Weighted Anderson clusters for a spin-½ Heisenberg strip with four sites, one square and one pendant spin per cell

Each cell n ∈ ℤ has spins aₙ, bₙ, cₙ and dₙ of length ½ (ħ = 1), and

H = Σₙ [0.5 aₙ·bₙ + aₙ·cₙ + dₙ·aₙ₊₁ + aₙ·aₙ₊₁ + cₙ·dₙ].

Bound the ground-state energy per cell, e, by sharing each coupling among its copies in a finite cluster, equally and then optimally.

Gaps and percentage ranges come from the printed, rounded bounds, and the ranges are rounded outwards (lower ends down, upper ends up).

If the translates of K add up to H, then e is at least K's lowest level. All bounds are verified and rounded outwards. On the consecutive sites a₁, b₁, c₁, d₁, a₂ (written a₁…a₂), equal shares give

K = (1/2) a₁·b₁ + a₁·c₁ + d₁·a₂ + a₁·a₂ + c₁·d₁.

The sectors of K begin at −2.0465 for total spin ½ (5 multiplets), −0.960 for 3/2 (4) and 1.125 for 5/2 (1). The lowest is a root of 512λ³ + 1600λ² + 1112λ − 37. So e ≥ −2.047.

On d₁…a₃, equal shares give

K = (1/2) (a₂·b₂ + d₁·a₂ + d₂·a₃) + a₂·c₂ + a₂·a₃ + c₂·d₂.

The sectors of K begin at −1.776 for total spin 0 (5 multiplets), −1.898 for 1 (9), −0.960 for 2 (5) and 1.125 for 3 (1). So e ≥ −1.898.

The lowest multiplet has ⟨d₁·a₂⟩ = −0.24 and ⟨d₂·a₃⟩ = −0.37. To first order, moving part of a positive coupling to a copy with a higher mean raises the level. Optimizing and rounding gives

K = 0.5 a₂·b₂ + a₂·c₂ + 0.7 d₁·a₂ + 0.3 d₂·a₃ + a₂·a₃ + c₂·d₂.

The sectors of K begin at −1.718 for total spin 0, −1.888 for 1, −1.019 for 2 and 1.125 for 3. So e ≥ −1.888.

Matrix-product states of bond dimension χ give e ≤ −1.558 (χ = 2), −1.656 (χ = 4), −1.667 (χ = 8), −1.670 (χ = 16), −1.671 (χ = 32) and −1.672 (χ = 48). For 13 of the 30 clusters tried, picked by their results, the table has the lower bound with equal shares, that level's total spin, and the bound with optimized shares. A gap is the distance to −1.672 as a fraction of |e| ≈ 1.672.

cluster | spins | states | equal shares | total spin | gap | optimized | gap | time
a₁…a₂ | 5 | 32 | −2.047 | ½ | 22% | −2.047 | 22% | 0.01 s
d₁…a₃ | 6 | 64 | −1.898 | 1 | 14% | −1.888 | 13% | 0.01 s
c₁…a₃ | 7 | 128 | −1.959 | ½ | 17% | −1.869 | 12% | 0.03 s
b₁…a₃ | 8 | 256 | −1.959 | degenerate | 17% | −1.869 | 12% | 0.04 s
a₁…a₃ | 9 | 512 | −1.826 | ½ | 9.2% | −1.738 | 3.9% | 0.1 s
b₁…b₃ | 9 | 512 | −1.961 | ½ | 17% | −1.869 | 12% | 0.06 s
c₁…c₃ | 9 | 512 | −1.865 | ½ | 12% | −1.844 | 10% | 0.06 s
d₁…d₃ | 9 | 512 | −1.865 | ½ | 12% | −1.844 | 10% | 0.06 s
d₁…a₄ | 10 | 1024 | −1.812 | 0 | 8.4% | −1.738 | 3.9% | 0.1 s
c₁…a₄ | 11 | 2048 | −1.806 | ½ | 8.0% | −1.731 | 3.5% | 0.2 s
a₁…d₃ | 12 | 4096 | −1.801 | 0 | 7.7% | −1.731 | 3.5% | 0.3 s
a₁…a₄ | 13 | 8192 | −1.782 | ½ | 6.6% | −1.719 | 2.8% | 0.8 s
d₁…a₅ | 14 | 16384 | −1.761 | 1 | 5.3% | −1.712 | 2.4% | 2 s

So −1.712 ≤ e ≤ −1.672. The lower bound comes from the row d₁…a₅, whose shares are listed below. Optimized, a₁…a₃ already beats the −1.761 of 14 spins with equal shares. The cluster b₁…b₃, which cuts a₁·b₁, a₁·c₁, a₁·a₂ on the left and a₃·c₃, a₃·a₄ on the right, leaves an optimized gap of 0.197, which is 3.0 times the 0.066 of a₁…a₃, which cuts d₀·a₁, a₀·a₁ on the left and a₃·b₃, a₃·c₃, a₃·a₄ on the right. On c₁…a₄ optimizing gains 0.075. With the rest kept equal, reweighting aₙ·bₙ alone recovers 21% of the unrounded gain; aₙ·cₙ, dₙ·aₙ₊₁, aₙ·aₙ₊₁ and cₙ·dₙ alone, 79%.

On d₁…a₅, the rounded shares below, listed from left to right, prove e ≥ −1.712. At the optimum, some state of the lowest level gives all copies of a term one mean. The means are uncertified.

term | copies' means at equal shares | new shares | common mean at the optimum | trial state
aₙ·bₙ | −0.30, −0.39, −0.23 | 0.06, 0.23, 0.21 | −0.311 | −0.331
aₙ·cₙ | −0.33, −0.30, −0.37 | 0.12, 0.5, 0.38 | −0.329 | −0.327
dₙ·aₙ₊₁ | −0.45, −0.29, −0.24, −0.43 | 0.06, 0.47, 0.43, 0.04 | −0.329 | −0.327
aₙ·aₙ₊₁ | −0.32, −0.26, −0.44 | 0.3, 0.5, 0.2 | −0.320 | −0.284
cₙ·dₙ | −0.59, −0.61, −0.55 | 0.3, 0.49, 0.21 | −0.577 | −0.568

The classical energy is −1.125, so fluctuations deepen it by 48.6 to 52.2%. Linear spin-wave theory gives −1.5983, above [−1.712, −1.672].

With coupling J on aₙ·cₙ, dₙ·aₙ₊₁, aₙ·aₙ₊₁ and cₙ·dₙ, the cluster d₁…a₃ has these rounded best shares. The upper bounds use χ ≤ 16.

J | equal-share bound | shares of dₙ·aₙ₊₁ | e ≥ | e ≤
0.25 | −0.651 | 0.2, 0.05 | −0.647 | −0.618
0.5 | −1.033 | 1/3, 1/6 | −1.028 | −0.941
1.5 | −2.795 | 1, 0.5 | −2.777 | −2.432
2 | −3.700 | 1.25, 0.75 | −3.677 | −3.203